Delsarte–Yudin and Cohn–Woo three-point bounds for 25 particles on the sphere S⁹ with the Coulomb repulsion 1/r

N = 25 classical particles lie on the unit sphere in ℝ¹⁰, and r is the chord between two. The energy E sums 1/r over all 300 pairs, and E₀ is its minimum.

Bounds are rounded outwards (lower ones down, upper ones up). The percentages that pairs and triples leave or close come from the printed bounds.

With t = x·y = 1 − r²/2, a pair has f(t) = 1/(2 − 2t)^(1/2). The zonal polynomials of S⁹ are P₁ = t, P₂ = (10t² − 1)/9, P₃ = (4t³ − t)/3, P₄ = (56t⁴ − 24t² + 1)/33, … By the addition theorem, each structure factor S_k = 1 + (2/25) Σ_pairs P_k(t) is a sum of squares. For h = Σ c_k P_k,
E = 312.5 c₀ − 12.5 h(1) + Σ_pairs (f − h) + 12.5 Σ_(k≥1) c_k S_k,
so E₀ ≥ 312.5 c₀ − 12.5 h(1) if h ≤ f and c₁, c₂, … ≥ 0.

Where should h touch f? The uniform moments are ⟨t^j⟩ = 0, 1/10, 0, 1/40, … If S₁ to S_m vanished, a particle's 24 partners would have Σ t^j = 25⟨t^j⟩ − 1 = −1, 3/2, −1, −3/8, … up to j = m. Rule m, the Gauss or Radau quadrature for these sums, puts w partners at each root t of a polynomial. As f's derivatives are nonnegative, its Hermite interpolant there is an h ≤ f. Each has c_k ≥ 0, and proves E₀ ≥ 12.5 Σ w f. The last column is the rule's own 1 + Σ w P_(m+1)(t), which no real configuration can make negative. All entries are calculated from the unrounded t and w.
m | polynomial | t (w) | f(t) | lower bound | S_(m+1)
1 | 24t + 1 | −1/24 (24) | 0.6928 | 207.84 | −1.6
2 | (t + 1)(46t − 1) | −1 (1.49), 0.022 (22.51) | 0.5000, 0.7149 | 210.474 | −0.65
3 | 28t² + 18t − 1 | −0.694 (3), 0.051 (21) | 0.5432, 0.7260 | 210.961 | 1.8
At m = 4, the rule has a root outside (−1, 1). Rule 3 has S₅ = 1.2, S₆ = 0.69, S₇ = 1.0, S₈ = 1.0, S₉ = 1.1, and nothing negative up to k = 16, so by duality those degrees add nothing.

For an explicit h of degree 3, round the nodes to −0.7, −0.7, 0.1, 0.1 (doubled where h is tangent). Calculated unrounded and shown to 5 decimals, f's divided differences are
order 0: 0.54233, 0.54233, 0.74536, 0.74536
order 1: 0.15951, 0.25379, 0.41409
order 2: 0.11785, 0.20037
order 3: 0.10316
h = 0.54233 + 0.15951(t + 0.7) + 0.11785(t + 0.7)² + 0.10316(t + 0.7)²(t − 0.1)
= 0.70667 + 0.3606t + 0.25195t² + 0.10316t³
= 0.73187 + 0.38639 P₁ + 0.22676 P₂ + 0.07737 P₃.
Here f − h = (t + 0.7)²(t − 0.1)² f⁽⁴⁾(ξ)/24 ≥ 0, h(1) = 1.4224 and E₀ ≥ 210.92.

Could real particles follow rule 3? Call its shells A, B. The polynomials ℓ_a = Σ ℓ_ak P_k that are 1 on shell a and 0 on the others are 0.069 − 1.341 P₁, 0.931 + 1.341 P₁. Sums of their products would be uniform averages, so a pair in shell c, at t, would carry 25 Σ ℓ_ak ℓ_bk P_k(t)/n_k − ℓ_a(1)δ_bc − ℓ_b(1)δ_ac triangles with the other sides a and b, where n_k = 1, 10 counts harmonics. The table uses the unrounded t and ℓ.
ab on c | Gram determinant | count
AA on A | −1.116 | −0.458
AB on A | 0.083 | 2.455
BB on A | 0.509 | 18.549
AA on B | 0.083 | 0.35
AB on B | 0.509 | 2.646
BB on B | 0.992 | 17.357
The count is negative for AA on A. About one particle, each of its B partners would see others at azimuthal cosines −0.699 (×2.646), 0.049 (×17.357), so (from the unrounded values) their structure factors on S⁸ would start 0, 0, 0.14, 1.78, 1.2, 0.64.

For three distinct particles x, y, z let u = x·y, v = x·z, p = y·z − uv and q = (1 − u²)(1 − v²). The zonal polynomials of the azimuths about x become Q₀ = 1, Q₁ = p, Q₂ = (9p² − q)/8, Q₃ = (11p³ − 3pq)/8, Q₄ = (143p⁴ − 66p²q + 3q²)/80, Q₅ = (39p⁵ − 26p³q + 3pq²)/16, … Averaged over triples, M_k[i, j] = 23⟨u^i v^j Q_k⟩ + ⟨u^(i+j) (1 − u²)^k⟩ is positive semidefinite, by the same addition theorem, and the Gram determinant requires q ≥ p². A semidefinite program adds this up to total degree D, and interval arithmetic verifies its bound.
D | moments | nearest shells t (w) with w > 0.06, uncertified | lower bound | seconds
6 | 22 | −1 (0.3), −0.64 (2.7), 0.02 (14.4), 0.11 (6.6) | 211.011 | 0.2
8 | 40 | −0.8 (1.9), −0.13 (6.3), 0.08 (15.5), 0.43 (0.2) | 211.1412 | 0.9
10 | 66 | −1 (0.2), −0.76 (1.7), −0.41 (0.6), −0.02 (16), 0.19 (5.5) | 211.1612 | 2.3
12 | 101 | …, −0.93 (0.3), −0.72 (1.8), −0.13 (2), 0.01 (16.9), 0.24 (3) | 211.1735 | 3.9
14 | 146 | …, −0.74 (1.9), −0.37 (0.1), −0.0008 (18.6), 0.17 (0.6), 0.26 (2.5) | 211.1754 | 11
16 | 203 | …, −0.73 (1.9), −0.52 (0.1), −0.1 (0.7), 0.003 (18.2), 0.25 (2.8) | 211.1758 | 42

The best of 1000 numerical descents has, numerically, the same distances around every particle. Its pairs lie at t = −0.809 (×25), 0 (×250), 0.309 (×25), where f = 0.5257, 0.7071, 0.8507 (at the unrounded t). Its verified energy gives 211.1758 ≤ E₀ ≤ 211.1863. Random positions average 222.29, so the correlation energy (the amount that the upper bound saves) is 11.10. Pairs alone leave 2.0% of the correlation energy. Triples close 22.2% of that at D = 6, 80.0% at D = 8, 88.9% at D = 10, 94.3% at D = 12, 95.2% at D = 14 and 95.3% at D = 16, leaving 0.095%.

At D = 8 the gain over pairs (uncertified) falls to 60% without M₀, 22% without M₁ and 59% without M₂. It stays above 95% without any one of q ≥ p², M₃ and M₄. At D = 16, S₁ to S₅ are 0, 0.0049, 0.024, 2.0, 0.74 in the relaxed optimum (where 0 means under 10⁻⁴) and 0, 0, 0, 2.1, 0.71 in the trial. On the trial, the certificate's slack comes from M₂ (73%), penalized triangles (17%), M₄ (7%) and smaller terms (3%). No pair's slack can exceed the gap, so interval bounds on it show that a ground state has every r in [0.34, 0.42] or [0.82, 2].